A two-dimensional electron and a repulsive charge in a magnetic field, with a flux line: moment bounds

In effective atomic units H = ½(p + A)² + 1/r in the continuum plane, with A_φ = ½r + 0.25/r and no spin. Enclose E, the lowest level that goes as e^(imφ) with m = −3 and vanishes at the origin.

Bounds are rounded outwards (lower ones down, upper ones up). Gaps and percentages come from the printed numbers.

The radial potential is 3.78125/r² + 1/r − 1.375 + 0.125r². Without the charge, the lowest radial function is g = r^(11/4) exp(−0.25r²), at 0.5. Write E = 0.5 − b. Then b < 0, and g as a trial gives b ≥ −0.408 > −0.5.

The true radial function ψ is positive, so μⱼ = ∫rʲgψ dr are moments of a positive measure. Testing the equation against rʲg gives (b + ½j)μⱼ₊₁ = −μⱼ + ½j(j + 11/2)μⱼ₋₁. From μ₀ = 1,
  μ₁ = −1/b
  μ₂ = (−μ₁ + (13/4)μ₀)/(b + 0.5) = (4 + 13b)/[2b(1 + 2b)]
  μ₃ = (−μ₂ + (15/2)μ₁)/(b + 1) = (−19 − 43b)/[2b(1 + 2b)(1 + b)]
  μ₄ = (−μ₃ + (51/4)μ₂)/(b + 1.5) = (280 + 1039b + 663b²)/[4b(1 + 2b)(1 + b)(3 + 2b)]
  μ₅ = (−μ₄ + 19μ₃)/(b + 2) = (−2446 − 7385b − 3931b²)/[4b(1 + 2b)(1 + b)(3 + 2b)(2 + b)]
  μ₆ = (−μ₅ + (105/4)μ₄)/(b + 2.5) = (68584 + 277130b + 264049b² + 69615b³)/[8b(1 + 2b)(1 + b)(3 + 2b)(2 + b)(5 + 2b)]

So every Hankel determinant of the moments is positive. Each is cleared of positive factors here, and solved within the interval left so far.
  μ₀μ₂ − μ₁²: −2 + 13b² > 0, so b ≤ −0.39223.
  μ₁μ₃ − μ₂²: 22 + 42b − 101b² − 169b³ > 0, so b ≥ −0.39658.
  3×3, from μ₀ to μ₄: −40 − 16b + 838b² + 1305b³ − 2907b⁴ − 6897b⁵ − 3211b⁶ > 0, so b ≤ −0.39530.
  3×3, from μ₁ to μ₅: 3268 + 32924b + 102630b² + 9827b³ − 542112b⁴ − 1048254b⁵ − 743714b⁶ − 181337b⁷ > 0, so b ≥ −0.39538.
  4×4, from μ₀ to μ₆: 116560 + 1722144b + 7618712b² + 3025592b³ − 68993896b⁴ − 193420032b⁵ − 87984215b⁶ + 485639318b⁷ + 1100470123b⁸ + 1098499140b⁹ + 591667527b¹⁰ + 166505742b¹¹ + 19160037b¹² > 0, so b ≤ −0.39535.

To illustrate, take b a little off the final result. At b = −0.398, μ₁ to μ₃ are 2.51256, 7.22978 and 19.2931, and the matrix from μ₁ has pivots 2.51 and −1.5. At b = −0.392, μ₁ to μ₂ are 2.55102 and 6.47203, and the matrix from μ₀ has pivots 1.00 and −0.036. So both are excluded.

Exact root isolation continues this, with abs(b) taken at the last upper bound:
last moment | degree in b | b ≥ | b ≤ | gap/abs(b) | seconds
μ₂ | 2 | −0.408 | −0.392 | 0.040 | <0.001
μ₃ | 3 | −0.3966 | −0.3922 | 0.011 | 0.002
μ₄ | 6 | −0.3966 | −0.3953 | 0.0033 | 0.003
μ₅ | 7 | −0.395377 | −0.395307 | 1.8e-4 | 0.005
μ₆ | 12 | −0.395377 | −0.395350 | 6.8e-5 | 0.005
μ₇ | 14 | −0.3953531 | −0.3953509 | 5.6e-6 | 0.008
μ₈ | 20 | −0.39535303 | −0.39535224 | 2.0e-6 | 0.01
μ₉ | 22 | −0.395352319 | −0.395352240 | 2.0e-7 | 0.02
So 0.895352240 ≤ E ≤ 0.895352319. First-order theory gives b ≈ −√0.5·Γ(13/4)/Γ(15/4) ≈ −0.4076, which overstates the repulsion by 3.1%.